Temple and Schur bounds for Cr₄ as a cubane

All 4 sites are Cr³⁺ (s = 3/2). H = Σ J Sᵢ·Sⱼ over 6 bonds (model values, cm⁻¹):
J = 16 on 1–2, 1–3, 1–4, 3–4
J = 14 on 2–4
J = 12 on 2–3
Bound E(S), the lowest energy of total spin S, and find the ground state's spin.

Bounds are rounded outwards (lower ones down, upper ones up), and the terms of Schur's sum are rounded up. Errors and differences come from the printed numbers.

With S(…) summing spins, H is H₀ = 12 S₂·S₃ + 16 S₁·S(2,3) + 16 S(1,2,3)·S₄ plus V = −2 S₂·S₄. If S(2,3) and S(1,2,3) have spins a and b, H₀ has Kambe's levels ε = −2 a(a+1) + 8 S(S+1) − 105. Also −2 S₂·S₄ ≥ −2×(3/2)×(3/2) = −4.5.

By Weyl, a sector's nth level is at least its nth ε − 4.5; ρ is this bound for n = 2. Its first Kambe state has ⟨H⟩ = η ≥ E, where each bond of V adds J × projection factors × the dot product of the groups it joins. V's squared elements w to other states follow from 6j symbols, and only nonzero ones are listed. Temple gives E ≥ η − Σw/(ρ − η) if η < ρ. The Schur complement gives E ≥ L if L < ρ and Σ w/(ε − 4.5 − L) ≤ η − L.

S = 0, 4 multiplets: (a, b) = (3, 3/2) at ε = −129, (2, 3/2) at −117, (1, 3/2) at −109, (0, 3/2) at −105.
  η = −129 − 2×(4/5)×(−15/4) = −123, and ρ = −121.5.
  To (2, 3/2) at −117: w = 2²×63/80 = 3.15
  Temple: E ≥ −123 − 3.15/1.5 ≥ −125.100.
  Schur: L = −124.177 works, as 3.15/2.677 ≤ 1.1767 ≤ 1.177.

S = 1, 9 multiplets: (a, b) = (3, 3/2) at ε = −113, (3, 5/2) at −113, (2, 1/2) at −101, (2, 3/2) at −101, …
  η = −113 − 2×(4/5)×(−11/4) = −108.6. The lowest ε is degenerate, so Weyl's E ≥ −117.5 stands.

Diagonalization certifies −123.36237 ≤ E(0) ≤ −123.36236. Errors from that upper end, relative to η − E ≈ −123 + 123.36236 = 0.36236, with Schur and Ritz keeping the lowest Kambe states exactly:
  Weyl: ≥ −133.5 (2798%)
  Temple: ≥ −125.100 (480%)
  1 state: ≥ −124.177 (225%), ≤ −123 (100%)
  2 states: ≥ −123.375 (3.5%), ≤ −123.337 (7.0%)
  3 states: ≥ −123.36300 (0.18%), ≤ −123.3605 (0.51%)

For other spins Weyl gives E(2) ≥ −85.5 from (3, 3/2), E(3) ≥ −37.5 from (3, 3/2), E(4) ≥ 26.5 from (3, 5/2), and no less for the rest. So S = 0 is lowest, by between −117.5 + 123.36236 = 5.86236 and −108.6 + 123.36237 = 14.76237 cm⁻¹.